Fermions at fillings 2/9, 4/11 and 5/7 of the n = 1 Landau level, with dipolar repulsion

Spin-polarized fermions on the infinite plane are confined to the n = 1 Landau level, with ν particles per flux quantum. Lengths are in magnetic lengths. Parallel dipoles stand side by side in a frozen Gaussian transverse state with oscillator length 0.2. The net contact term is tuned to zero, and the rest falls as 1/r³. The pair potential is v(r) = (4/√π) ∫₀^∞ s² exp(−s²r²) ds/(1 + 0.08s²)^(3/2). The level's form factor is F = 1 − (1/2)x, with x = k². We bound ε, the least interaction energy per particle less the uniform mean field, in this projected model.

Bounds are rounded outwards: lower ones and their terms down, and upper ones (the trial states' energies) up. Gaps and percentages come from the printed numbers.

The guiding centres Rⱼ have a structure factor s = ⟨|Σⱼ exp(ik·Rⱼ)|²⟩/N ≥ 0, averaged over angles and without the mean density's peak. Write x = k² and [f] = ∫s f exp(−x/2) dx. A particle has on average aₘ = 2ν − 2(−1)ᵐ + [Lₘ] ≥ 0 partners of relative angular momentum m, with Laguerre's Lₘ(x). The statistics make aₘ = 0 for even m. Pairs of holes can't be negative in number either, so aₘ ≥ 8 − 4/ν for odd m. With U = (1 − (1/2)x)² v̂/(4π), ε = ε₀ + [U]/2, where ε₀ = −½∫U exp(−x/2) dx = −1.24360, rounded down. Since s ≥ 0, any W ≤ U has [W] ≤ [U]. A certificate is a W whose moment the constraints bound from below. Interval arithmetic proves each inequality for all x > 0.

Those are the pair constraints. For three-fermion operators O, ⟨O†O + OO†⟩ ≥ 0 gives matrix conditions on the same unknowns. T2 is for a pair with odd m and a hole with angular momentum j about it, up to some m + j. Its diagonal is aₘ/4 + [ψ] ≥ 1, where ψ = 2(i!/(i + l)!) xˡ Lᵢ⁽ˡ⁾(x)² exp(−x/2), i = min(m, j) and l = |m − j|. T1 is for three particles, up to some total angular momentum, and starts with 3a₁ + a₃ ≥ 16 − 16/(3ν).

ν = 2/9.
W = 0.678L₀ + 0.072L₁ + 0.587L₂ + 0.061L₃ = 1.398 − 1.429x + 0.77x²/2 − 0.061x³/6 ≤ U

x | 0.5 | 1 | 1.9 | 4 | 7.7 | 10 | 15
U | 0.944 | 0.391 | 0.004 | 1.248 | 8.592 | 15.63 | 35.84
W | 0.778 | 0.344 | 0.003 | 1.191 | 8.580 | 15.44 | 32.28

So [W] = 2.264 − 2.796ν + 0.072a₁ + 0.061a₃, and ε ≥ −1.24360 + 0.82133 = −0.42227.

ν = 4/11. Use T2 for m = 1 and j = 2, with ψ = x(2 − x)² exp(−x/2). The optimum with pair constraints alone violates it, with a₁/4 + [ψ] = 0.737.
W = 0.584L₀ + 0.03425L₁ + 0.538L₂ + 0.036L₃ + 0.065ψ = 1.19225 − 1.21825x + 0.646x²/2 − 0.036x³/6 + 0.065ψ ≤ U

x | 0.5 | 1 | 2.1 | 5.2 | 7 | 11.3 | 15
U | 0.944 | 0.391 | 0.004 | 3.007 | 6.792 | 20.29 | 35.84
W | 0.720 | 0.330 | 0.003 | 3.005 | 6.777 | 20.24 | 35.43

So [W] ≥ 1.30940 + 0.03a₃ + 0.065(a₁/4 + [ψ] − 1) + 0.006(3a₁ + a₃ − 4/3), and ε ≥ −1.24360 + 0.65470 = −0.58890.

ν = 5/7.
W = 0.623L₀ + 0.037L₁ + 0.57L₂ + 0.053L₃ = 1.283 − 1.336x + 0.729x²/2 − 0.053x³/6 ≤ U

x | 0.5 | 1 | 2.2 | 4 | 8.5 | 15
U | 0.944 | 0.391 | 0.014 | 1.248 | 10.85 | 35.84
W | 0.705 | 0.303 | 0.014 | 1.206 | 10.84 | 33.44

So [W] ≥ 0.58914 + 0.037(a₁ − 12/5) + 0.053(a₃ − 12/5), and ε ≥ −1.24360 + 0.29457 = −0.94903.

Upper bounds come from Hartree–Fock states. Uniform occupation gives νε₀, and each density wave adds its direct energy less its exchange. One crystal that converged poorly is left out.

State | ν = 2/9 | ν = 4/11 | ν = 5/7
uniform occupation | −0.2763 | −0.4522 | −0.8882
stripes | −0.3547 (period 4.9) | −0.5281 (period 4.9) | −0.9201 (period 4.8)
triangular Wigner crystal | −0.3788 | −0.5232 | −0.9256 (of holes)
triangular crystal of 2-particle bubbles | −0.3275 | −0.5332 | −0.9175 (of holes)
triangular crystal of 3-particle bubbles | – | −0.4984 | –

Optimized lower bounds follow, first from the pair constraints up to a given m, and last with one group of them left out.

Constraints | ν = 2/9 | ν = 4/11 | ν = 5/7 | Time
s ≥ 0 alone | −1.2436 | −1.2436 | −1.2436 | –
m ≤ 1 | −1.2436 | −1.2436 | −1.2436 | 0.03 s
m ≤ 3 | −0.4209 | −0.5993 | −0.9487 | 0.03 s
m ≤ 5 | −0.4027 | −0.5993 | −0.9463 | 0.04 s
m ≤ 7 | −0.4020 | −0.5993 | −0.9456 | 0.05 s
m ≤ 11 | −0.4017 | −0.5969 | −0.9453 | 0.06 s
m ≤ 15 | −0.4015 | −0.5962 | −0.9452 | 0.09 s
m ≤ 19 | −0.4014 | −0.5960 | −0.9451 | 0.1 s
pairs and T1 to 15 | −0.4014 | −0.5930 | −0.9451 | 0.2 s
pairs and T2 to 4 | −0.4014 | −0.5855 | −0.9451 | 0.1 s
pairs and T2 to 10 | −0.4006 | −0.5766 | −0.9407 | 0.4 s
pairs and T1 to 15 and T2 to 16 | −0.3978 | −0.5712 | −0.9394 | 1 s
m ≤ 19 without the statistics' zeros | −0.4017 | −0.5979 | −0.9459 | –
m ≤ 19 without aₘ ≥ 0 | −0.4825 | −0.6209 | −0.9451 | –
m ≤ 19 without hole pairs | – | – | −0.9640 | –

With gaps relative to the best trial state's gain over uniform occupation:
At ν = 2/9, −0.3978 ≤ ε ≤ −0.3788 (19%); T1 and T2 close 16% of the gap that pairs leave.
At ν = 4/11, −0.5712 ≤ ε ≤ −0.5332 (47%); T1 and T2 close 39% of the gap that pairs leave.
At ν = 5/7, −0.9394 ≤ ε ≤ −0.9256 (37%); T1 and T2 close 29% of the gap that pairs leave.

The first amplitudes at the relaxations' optima are uncertified, and 0 means under 0.0005.

m | 1 | 3 | 5 | 7
pseudopotential Vₘ | 0.174 | 0.117 | 0.0236 | 0.0109
ν = 2/9: aₘ with pair constraints | 0 | 0 | 0 | 3.39
with T1 and T2 | 0 | 0 | 1.00 | 1.49
in the best trial state | 0.03 | 0.31 | 1.03 | 1.65
ν = 4/11: aₘ with pair constraints | 0.36 | 0 | 5.12 | 1.46
with T1 and T2 | 0.84 | 0 | 3.04 | 1.46
in the best trial state | 1.08 | 0.58 | 1.38 | 1.85
ν = 5/7: aₘ with pair constraints | 2.40 | 2.40 | 3.49 | 3.83
with T1 and T2 | 2.48 | 2.40 | 3.56 | 3.02
in the best trial state | 2.45 | 2.75 | 3.13 | 3.09